Foreseeing from small pieces where a 2-RDM bound needs help: 6 electrons in 6 orbitals of [CH₃CH₂···H···OCH₃]⁻ with H1 1.49 Å from C2 and 1.08 Å from O

The reacting complex [CH₃CH₂···H···OCH₃]⁻, with H1 1.49 Å from C2 and 1.08 Å from O, in a straight line. Bond lengths in Å: O–C10 1.41; C10–H11 1.09. We keep 6 electrons in 6 localized RHF/6-31G orbitals, and freeze the other 30. Filled in the mean field: 1 = σ(H1–O), 2 = σ(O–C10), 3 = σ(C10–H11). Empty: 4 = σ*(O–C10), 5 = σ*(C10–H11), 6 = σ*(C2–H1–O).

H = Σ h_pq E_pq + ½ Σ (pq|rs)(E_pq E_rs − δ_qr E_ps), where E_pq = a_p†a_q + b_p†b_q, and a and b annihilate up and down electrons. Our bounds are for this finite model, defined by these rounded integrals, with h_pq = h_qp, (pq|rs) = (qp|rs) = (rs|pq) and all others zero. Repulsion integrals under 15 were replaced by their mean field. All energies are in millihartree.
h11 = −3063, h22 = −3290, h33 = −2467, h44 = −2251, h55 = −1632, h66 = −1343, h12 = −302, h13 = 36, h14 = −118, h15 = −2, h16 = −396, h23 = −146, h24 = −221, h25 = −49, h34 = 109, h35 = −263, h45 = 10, h46 = 3, h56 = −27
(11|11) = 860, (11|22) = 562, (11|33) = 253, (11|44) = 534, (11|55) = 266, (11|66) = 625, (22|22) = 763, (22|33) = 397, (22|44) = 686, (22|55) = 413, (22|66) = 399, (33|33) = 684, (33|44) = 418, (33|55) = 630, (33|66) = 206, (44|44) = 667, (44|55) = 435, (44|66) = 382, (55|55) = 629, (55|66) = 216, (66|66) = 650
(12|12) = 37, (14|14) = 31, (16|16) = 138, (24|24) = 186, (25|25) = 15, (34|34) = 21, (35|35) = 158, (45|45) = 23
(11|12) = 31, (11|15) = 41, (11|16) = 121, (11|24) = 165, (11|34) = −21, (11|35) = 41, (11|46) = −15, (11|56) = 16, (22|12) = 46, (22|14) = 38, (22|16) = 114, (22|23) = 18, (22|24) = 75, (22|34) = −34, (22|35) = 90, (22|46) = −16, (33|14) = 21, (33|15) = −20, (33|16) = 30, (33|23) = 19, (33|24) = −85, (33|25) = 24, (33|45) = −19, (44|12) = 30, (44|14) = 27, (44|16) = 113, (44|24) = 49, (44|34) = −25, (44|35) = 101, (44|46) = −20, (55|14) = 21, (55|15) = −19, (55|16) = 30, (55|24) = −91, (55|25) = 17, (66|15) = 27, (66|16) = −33, (66|24) = 96, (66|26) = 20, (66|35) = 31
(12|14) = 30, (12|26) = 15, (12|46) = 15, (14|46) = 15, (15|24) = 19, (16|24) = 63, (16|26) = −15, (23|34) = −16, (23|45) = −15, (24|35) = −38, (25|45) = −18, (34|45) = 19

We want to raise a lower bound on the energy E of the lowest singlet. In a large molecule, trying every condition would be too slow. Can small pieces of it, as in the method of increments, tell us which to add? The variational 2-RDM (two-electron reduced density matrix) lower bound, or bootstrap, is a semidefinite program. Its unknowns are the one- and two-body moments (expectation values), and it minimizes ⟨H⟩ under conditions that the true state meets. The moments that it finds, the minimizer, need not be those of any state. They can be taken real, and averaged over spin rotations. We start with the sum rules ⟨N⟩ = 6, ⟨E_pq N⟩ = 6⟨E_pq⟩ and ⟨S²⟩ = 0, and with ⟨O†O⟩ ≥ 0 for every O that removes two electrons (the P condition), adds two (Q) or moves one (G). At each step we try several further conditions, and keep the cheapest that gains at least nine tenths as much as the best.

For orbital 1, say, α1 = a1†a1, β1 = b1†b1, α1′ = 1 − α1, n1 = E11, m1 = 2 − n1, S1 is its spin, and s1 and d1 project on single and double occupation. A configuration lists the number of electrons in each orbital. The upper bound comes from a trial state, here the lowest singlet eigenvector, at −10608.941. Its main configurations, with their weights rounded down, are 222000 97.4%, 202200 0.87%, 220020 0.82%, 022002 0.31%, 112101 0.21%, 211110 0.09%. Numbers are computed in floating point unless they are called proved. Proved bounds are rounded outwards. Unproved energies and gains can be off by 1 in their last digit, as we round them so that they add up. Working uses the printed numbers, an expectation value given without working uses the unrounded moments, and a 0 may be a small number rounded.

We group each empty orbital with the filled one with which it has the largest exchange integral (pq|pq), which gives {1,6}, {2,4} and {3,5}. A piece is a few of these groups, with the other orbitals frozen at their mean-field occupations. P, Q and G are exact for two electrons or two holes, so the error starts with pairs of groups. We compare them with the lowest singlet of each such piece that has two to four empty orbitals.
piece | filled orbitals | largest integral that excites both | gap
{1,2,4,6} | σ(H1–O) and σ(O–C10) | (16|24) = 63 | 0.468
{1,3,5,6} | σ(H1–O) and σ(C10–H11) | none | 0.034
{2,3,4,5} | σ(O–C10) and σ(C10–H11) | (24|35) = −38 | 0.639
If these errors simply added, the whole bound's would be 1.141.

Step 1. P, Q and G give −10611.018, which leaves a gap of 2.077. We show a few of the moments, rounded, in units of 10⁻⁴. We mostly pick ones that differ a lot from the trial state's, or that a test below depends on.
moment | meaning | trial state | minimizer
m1m3 | holes in σ(H1–O) times holes in σ(C10–H11) | 2 | 77
m1n4 | holes in σ(H1–O) times electrons in σ*(O–C10) | 40 | 74
m2m3 | holes in σ(O–C10) times holes in σ(C10–H11) | 16 | 66
m2n4 | holes in σ(O–C10) times electrons in σ*(O–C10) | 397 | 425
m3n6 | holes in σ(C10–H11) times electrons in σ*(C2–H1–O) | 2 | 68
E32² | a pair from σ(O–C10) to σ(C10–H11) | 28 | 73
E51E42 | electrons from σ(H1–O) to σ*(C10–H11) and from σ(O–C10) to σ*(O–C10) | −292 | −553
Against the trial state, the minimizer changes the terms of H that move no electrons by +3.06. Among the others, it saves most on moving two electrons from σ(H1–O) and σ(O–C10) to σ*(O–C10) and σ*(C10–H11) (−0.99), then a pair from σ(H1–O) to σ*(C2–H1–O) (−0.76), then two electrons from σ(H1–O) and σ(O–C10) to σ*(O–C10) and σ*(C2–H1–O) (−0.52).
With K = n4 + n5 + n6 electrons excited, ⟨K(K − 1)⟩/⟨K⟩ would be 1 for double excitations alone. It is 1.03 in the trial state and 1.56 in the minimizer, whose excitations come in larger bunches.

To find the numbered tests, we scan thousands of simple inequalities at the minimizer, and pick a few that it breaks, favouring short ones with a large estimated gain.

(1) X = α1′ + α2′ − α4 takes integer values, so X(X − 1) ≥ 0.
⟨½X(X − 1)⟩ = ⟨α4 + α1′α2′ − α1′α4 − α2′α4⟩ = 120 + 9 − 17 − 115 = −3, which is impossible. The trial state gives 1.6.

Erdahl's T2 condition is ⟨O†O + OO†⟩ ≥ 0 for any sum O of products of a creator followed by two annihilators. The three-body terms cancel.
(2) This tests the amplitude for moving a pair from σ(O–C10) to σ(C10–H11) with the T2 operators u = b2†a3a5 and v = b3†a2a5, writing (u,v) for ⟨u†v + vu†⟩.
(u,u) = ⟨β2′α3α5 + β2α3′α5′⟩ = ⟨α3′ − β2′α3′ + β2′α5 − α3′α5⟩ = 96 − 18 + 15 − 94 = −1, which is already impossible
(v,v) = ⟨α2β3′α5 + α2′β3α5′⟩ = ⟨α2′ − α2′β3′ − α2′α5 + β3′α5⟩ = 117 − 18 − 13 + 90 = 176
(u,v) = ⟨−a3†b3†b2a2⟩ = −37
For O = 5u + v, (O,O) = 25(−1) + 176 + 10(−37) = −219, which is impossible. The trial state gives 91.

Braces limit O to some orbitals. Doublet or quartet limits O to that spin. We can ask that a few orbitals have a positive reduced density matrix, with only the electron numbers and spins that the other orbitals can complete. Its higher moments are new unknowns, shared with any other condition on those orbitals.
A condition's cost is its number of Lagrange multipliers: one for an equation or inequality, and r(r + 1)/2 for each spin block with r rows, which makes 2034 for P, Q and G. Its gain is the rise in the bound when we add it and solve again. Its gain in its piece is defined in the same way, for the piece made of its own orbitals, with the conditions kept so far that lie there.
condition | cost | gain in its piece | gain
quartet T2 on {1,2,4,6} | 300 | 0.400 | 0.295
quartet T2 on {1,3,5,6} | 300 | 0.020 | 0.248
quartet T2 on {2,3,4,5} | 300 | 0.612 | 0.443
density matrix of {1,2,4,6} | 860 | 0.468 | 0.541
density matrix of {1,3,5,6} | 860 | 0.034 | 0.673
density matrix of {2,3,4,5} | 860 | 0.639 | 0.674
We keep the density matrix of {2,3,4,5}, and the gap falls to 1.403.

Step 2.
moment | meaning | trial state | minimizer
m1m3 | holes in σ(H1–O) times holes in σ(C10–H11) | 2 | 87
m3n5 | holes in σ(C10–H11) times electrons in σ*(C10–H11) | 348 | 355
m3n6 | holes in σ(C10–H11) times electrons in σ*(C2–H1–O) | 2 | 87
n4n6 | electrons in σ*(O–C10) times electrons in σ*(C2–H1–O) | 24 | 66
E51E42 | electrons from σ(H1–O) to σ*(C10–H11) and from σ(O–C10) to σ*(O–C10) | −292 | −511
⟨K(K − 1)⟩/⟨K⟩ is 1.41, against 1.03 in the trial state.

T1 is like T2, but for products of three annihilators. The negative eigenvalues of the whole T1 matrix, over spin orbitals, add up to −373 in those units, with most weight on products of the orbitals 356 (13%), 124 (13%), 146 (8%) and 126 (7%). Those of T2 add up to −1504, led by 6†24 (5%), 1†35 (4%), 2†16 (4%) and 4†16 (3%).

(3) X = α1′ + β5 − β3′ takes integer values, so X(X − 1) ≥ 0.
⟨½X(X − 1)⟩ = ⟨β3′ − α1′β3′ + α1′β5 − β3′β5⟩ = 94 − 21 + 14 − 91 = −4, which is impossible. The trial state gives 1.6.

(4) This tests the amplitude for moving a pair from σ(O–C10) to σ*(O–C10) with the T2 operators u = b6†a2a4, v = b4†a2a6 and w = b2†a4a6.
(u,u) = ⟨α2α4β6′ + α2′α4′β6⟩ = ⟨α4 − α2′α4 + α2′β6 − α4β6⟩ = 119 − 113 + 11 − 19 = −2, which is already impossible
(v,v) = ⟨α2β4′α6 + α2′β4α6′⟩ = ⟨α6 + α2′β4 − α2′α6 − β4α6⟩ = 52 + 95 − 9 − 19 = 119
(w,w) = ⟨β2′α4α6 + β2α4′α6′⟩ = ⟨1 − β2′ − α4 − α6 + β2′α4 + β2′α6 + α4α6⟩ = 10000 − 116 − 119 − 52 + 95 + 11 + 14 = 9833
(u,v) = ⟨−a6†b6†b4a4⟩ = −12
(u,w) = ⟨a6†b6†b2a2⟩ = 34
(v,w) = ⟨−a4†b4†b2a2⟩ = 942
For O = 20u + 8v − w, (O,O) = 400(−2) + 64(119) + 9833 + 320(−12) − 40(34) − 16(942) = −3623, which is impossible. The trial state gives 2130.

condition | cost | gain in its piece | gain
T1 on {1,2,4,6} | 220 | 0.400 | 0.410
T1 on {2,3,4,5} | 220 | 0.000 | 0.000
quartet T2 on {1,3,5,6} | 300 | 0.020 | 0.219
density matrix of {1,2,4,6} | 860 | 0.468 | 0.681
density matrix of {1,3,5,6} | 860 | 0.034 | 0.548
The last addition has raised the gain of the density matrix of {1,2,4,6} from 0.541 to 0.681. We keep the density matrix of {1,2,4,6}, and the gap falls to 0.722.

Step 3.
moment | meaning | trial state | minimizer
d5 | σ*(C10–H11) doubly occupied | 85 | 86
m3n6 | holes in σ(C10–H11) times electrons in σ*(C2–H1–O) | 2 | 101
n5n6 | electrons in σ*(C10–H11) times electrons in σ*(C2–H1–O) | 2 | 101
S5·S6 | spin correlation of σ*(C10–H11) and σ*(C2–H1–O) | 0 | 9
E51E42 | electrons from σ(H1–O) to σ*(C10–H11) and from σ(O–C10) to σ*(O–C10) | −292 | −440
⟨K(K − 1)⟩/⟨K⟩ is 1.44, against 1.03 in the trial state.

(5) The spin of σ*(C2–H1–O) can couple to σ*(C10–H11) only while that holds one electron, and S5·S6 is −¾ in a singlet and ¼ in a triplet. So S5·S6 ≤ ¼ s5.
⟨¼ s5 − S5·S6⟩ = ¼(11) − 9 = −6.25, which is impossible. The trial state gives 3.1.

T2′ extends T2 by letting each of its two squares add its own single annihilators, on any of the same orbitals, to O.
condition | cost | gain in its piece | gain
T1 on {1,3,5,6} | 220 | 0.020 | 0.046
quartet T2 on {1,2,4,6} | 300 | 0.000 | 0.000
quartet T2 on {2,3,4,5} | 300 | 0.000 | 0.000
density matrix of {1,3,5,6} | 860 | 0.034 | 0.313
T2′ on {1,3,5,6} | 2928 | 0.034 | 0.176
We keep the density matrix of {1,3,5,6}, and the gap falls to 0.409.

In one more step we solve with 3 conditions, but find none that narrows the gap, so we stop.

At three of the three steps, a condition with the largest gain in its piece also gained most in the whole. But at one of those steps it shared that largest gain with one that did worse in the whole. These three additions cost 2580. Leaving out each addition in turn would lose 0.555, 0.446 and 0.313. For comparison, P, Q and G would leave 0.488 with all of T1 at a cost of 2695, or 0.026 with all of T2′ at a cost of 30201.

For the conditions that we kept, the Lagrange multipliers write H as a constant plus terms with nonnegative expectation values (a sum-of-squares certificate, too long to print). Rounding them and the trial state, checking in exact arithmetic and rounding the result outwards proves −10609.351 ≤ E ≤ −10608.941.
Evaluating the certificate in the trial state shows where the remaining gap is, rounded so as to add up: 0.021 in P, 0.018 in Q, 0.249 in G, 0.026 in the density matrix of {2,3,4,5}, 0.066 in the density matrix of {1,2,4,6} and 0.029 in the density matrix of {1,3,5,6}.